Order of two Bloch levels at Z in an orthorhombic lattice with space group Pccn

A particle in the infinite continuum has H = −∇² + V, with

V = −0.8 C₁ + 2 C₂ + C₃
C₁ = sin x sin y
C₂ = cos x cos y cos z
C₃ = sin 2x cos y sin z

The coordinates are the phases bᵢ·r of the cell's reciprocal basis, so ∇² = ∂x² + 1.5∂y² + 2∂z², with energies in units of ħ²b₁²/2m. Reciprocal vectors G = (h, j, l) have integer entries, and |G|² = h² + 1.5j² + 2l².

At Bloch vector k = (0, 0, 1/2), sector A is odd under (x, y, z) → (x + π, y + π, −z) and (−x + π, −y + π, z). Sector B is even under (−x, −y, −z) and (x + π, y + π, −z). Bound their lowest levels, E_A and E_B, and Δ = E_B − E_A.

Bounds are rounded outwards (lower ones down, upper ones up), and each term in a sum's upper bound is rounded up. Percentages, and bounds on Δ for this V, come from the printed numbers.

Term by term V ≥ −(0.8×1 + 2×1 + 1×1) = −3.8, and subdividing the cell proves V ≥ v = −2.01.

Sector A has symmetrized waves of kinetic energy 1.5, 2, 3, …, of which 15 are needed.

function | kinetic energy t | mean square
f₁ = cos x cos(z/2) | 1.5 | 1/4
f₂ = cos y cos(z/2) | 2 | 1/4
f₃ = sin(x + y) sin(z/2) | 3 | 1/4
f₄ = sin(x − y) sin(z/2) | 3 | 1/4
f₅ = cos(2x + y) cos(z/2) | 6 | 1/4
f₆ = cos(2x − y) cos(z/2) | 6 | 1/4
f₇ = cos y cos(3z/2) | 6 | 1/4
f₈ = sin(x + y) sin(3z/2) | 7 | 1/4
f₉ = sin(x − y) sin(3z/2) | 7 | 1/4
f₁₀ = cos(2x + y) cos(3z/2) | 10 | 1/4
f₁₁ = cos(2x − y) cos(3z/2) | 10 | 1/4
f₁₂ = sin(3x + y) sin(z/2) | 11 | 1/4
f₁₃ = sin(3x − y) sin(z/2) | 11 | 1/4
f₁₄ = sin(3x + y) sin(3z/2) | 15 | 1/4
f₁₅ = sin(3x − y) sin(3z/2) | 15 | 1/4

C₁f₁ = −(1/4) f₅ + (1/4) f₆
C₂f₁ = (1/4) f₂ + (1/8) f₅ + (1/8) f₆ + (1/4) f₇ + (1/8) f₁₀ + (1/8) f₁₁
C₃f₁ = (1/8) f₃ + (1/8) f₄ + (1/8) f₈ + (1/8) f₉ + (1/8) f₁₂ + (1/8) f₁₃ + (1/8) f₁₄ + (1/8) f₁₅
Vf₁ = 0.5 f₂ + 0.125 f₃ + 0.125 f₄ + 0.45 f₅ + 0.05 f₆ + 0.5 f₇ + 0.125 f₈ + 0.125 f₉ + 0.25 f₁₀ + 0.25 f₁₁ + 0.125 f₁₂ + 0.125 f₁₃ + 0.125 f₁₄ + 0.125 f₁₅

So f₁ has energy θ = 1.5, and squared couplings (after normalization) w₂ = 0.5² = 0.25, w₃ = 0.125² = 0.015625, w₄ = 0.125² = 0.015625, w₅ = 0.45² = 0.2025, w₆ = 0.05² = 0.0025, w₇ = 0.5² = 0.25, w₈ = 0.125² = 0.015625, w₉ = 0.125² = 0.015625, w₁₀ = 0.25² = 0.0625, w₁₁ = 0.25² = 0.0625, w₁₂ = 0.125² = 0.015625, w₁₃ = 0.125² = 0.015625, w₁₄ = 0.125² = 0.015625 and w₁₅ = 0.125² = 0.015625. W = V − v is nonnegative with mean 2.01 in f₁, so Cauchy–Schwarz gives W ≥ |Wf₁⟩⟨Wf₁|/⟨f₁, Wf₁⟩ (Aronszajn). This rank-one term lifts the lowest level of −∇² + v from −0.51 to at least E, for any E between that and the next level, −0.01, at which Σ w/(t + v − E) ≤ 2.01²/(E + 0.51) − 2.01. At E = −0.05 the left side is 0.25/0.04 + 0.03125/1.04 + 0.455/4.04 + 0.03125/5.04 + 0.125/8.04 + 0.03125/9.04 + 0.03125/13.04 ≤ 6.250 + 0.031 + 0.113 + 0.007 + 0.016 + 0.004 + 0.003 = 6.424 and the right is at least 6.772, so E_A ≥ −0.05. V averages 0 in f₂, so f₁ + u f₂ has energy (1.5 + u + 2 u²)/(1 + u²), and u = −0.62 gives E_A ≤ 1.20.

Sector B starts at t = 0.5, 1.5, 2, …, of which nine are needed.

function | t | mean square
g₁ = cos(z/2) | 0.5 | 1/2
g₂ = cos(x + y) cos(z/2) | 3 | 1/4
g₃ = cos(x − y) cos(z/2) | 3 | 1/4
g₄ = sin(2x + y) sin(z/2) | 6 | 1/4
g₅ = sin(2x − y) sin(z/2) | 6 | 1/4
g₆ = cos(x + y) cos(3z/2) | 7 | 1/4
g₇ = cos(x − y) cos(3z/2) | 7 | 1/4
g₈ = sin(2x + y) sin(3z/2) | 10 | 1/4
g₉ = sin(2x − y) sin(3z/2) | 10 | 1/4

C₁g₁ = −(1/2) g₂ + (1/2) g₃
C₂g₁ = (1/4) g₂ + (1/4) g₃ + (1/4) g₆ + (1/4) g₇
C₃g₁ = (1/4) g₄ + (1/4) g₅ + (1/4) g₈ + (1/4) g₉
Vg₁ = 0.9 g₂ + 0.1 g₃ + 0.25 g₄ + 0.25 g₅ + 0.5 g₆ + 0.5 g₇ + 0.25 g₈ + 0.25 g₉

Here θ = 0.5, and w₂ = 0.9²/2 = 0.405, w₃ = 0.1²/2 = 0.005, w₄ = 0.25²/2 = 0.03125, w₅ = 0.25²/2 = 0.03125, w₆ = 0.5²/2 = 0.125, w₇ = 0.5²/2 = 0.125, w₈ = 0.25²/2 = 0.03125 and w₉ = 0.25²/2 = 0.03125. Now W has mean 2.01, and E = −0.52 lies between −1.51 and −0.51. The sum is 0.41/1.51 + 0.0625/4.51 + 0.25/5.51 + 0.0625/8.51 ≤ 0.272 + 0.014 + 0.046 + 0.008 = 0.340, against 2.01²/0.99 − 2.01 ≥ 2.07, so E_B ≥ −0.52. V averages 0 in g₂, so g₁ + u g₂ has energy (0.5 + 0.9 u + 1.5 u²)/(1 + 0.5 u²), and u = −0.34 gives E_B ≤ 0.35.

So far −1.72 ≤ Δ ≤ 0.4, which leaves the order open. Now let P project on a sector's n functions of least kinetic energy, listed above or not. Ritz's upper bound ignores the rest. Schur's lower bound keeps the couplings to them, but lowers V to −2.01 among them. Aronszajn's lowers W = V + 2.01 ≥ 0 to WP(PWP)⁻¹PW, and also bounds the second level, which Temple's inequality needs.

sector | n | Ritz (upper) | Schur | Aronszajn | Temple | (upper − best lower)/splitting | time
A | 1 | 1.50 | −0.18 | −0.05 | no bound | 202% | 4 ms
A | 4 | 1.18 | 0.99 | 1.01 | 0.28 | 22% | 4 ms
A | 9 | 1.093 | 1.041 | 1.044 | 0.784 | 6.4% | 5 ms
A | 21 | 1.063 | 1.051 | 1.051 | 0.961 | 1.6% | 6 ms
A | 48 | 1.05377 | 1.05348 | 1.05349 | 1.04897 | 0.037% | 13 ms
A | 107 | 1.0535140 | 1.0535103 | 1.0535103 | 1.0534048 | 0.00048% | 37 ms
B | 1 | 0.50 | −0.52 | −0.52 | no bound | 133% | 4 ms
B | 3 | 0.50 | 0.00 | 0.08 | −1.23 | 55% | 3 ms
B | 7 | 0.343 | 0.265 | 0.270 | −0.116 | 9.5% | 5 ms
B | 16 | 0.297 | 0.284 | 0.285 | 0.189 | 1.6% | 6 ms
B | 40 | 0.28726 | 0.28691 | 0.28691 | 0.28112 | 0.046% | 10 ms
B | 90 | 0.286960 | 0.286947 | 0.286947 | 0.286606 | 0.0017% | 28 ms

Hence −0.7665670 ≤ Δ ≤ −0.7665503, and B is lower. Among all the levels at this k (uncertified), E_A is shared by bands 3 and 4 and E_B is shared by bands 1 and 2.

First-order perturbation theory gives Δ = −1. Second order gives 1.5 − 0.25/0.5 − 0.03125/1.5 − 0.455/4.5 − 0.03125/5.5 − 0.125/8.5 − 0.03125/9.5 − 0.03125/13.5 ≈ 0.8521 for A, which is provably too low, by about 26% of |Δ|. For B it gives 0.5 − 0.41/2.5 − 0.0625/5.5 − 0.25/6.5 − 0.0625/9.5 ≈ 0.2796, which is provably too low, by about 0.96% of |Δ|.

With λV in place of V, the two unrounded second-order sums predict Δ ≈ −1 + 0.42753 λ².

λ | predicted | certified Δ
−1 | −0.572 | [−0.767, −0.766]
0.25 | −0.973 | [−0.976, −0.975]
0.5 | −0.893 | [−0.916, −0.915]
1 | −0.572 | [−0.767, −0.766]
2 | 0.710 | [−0.509, −0.508]
4 | 5.84 | [−0.212, −0.211]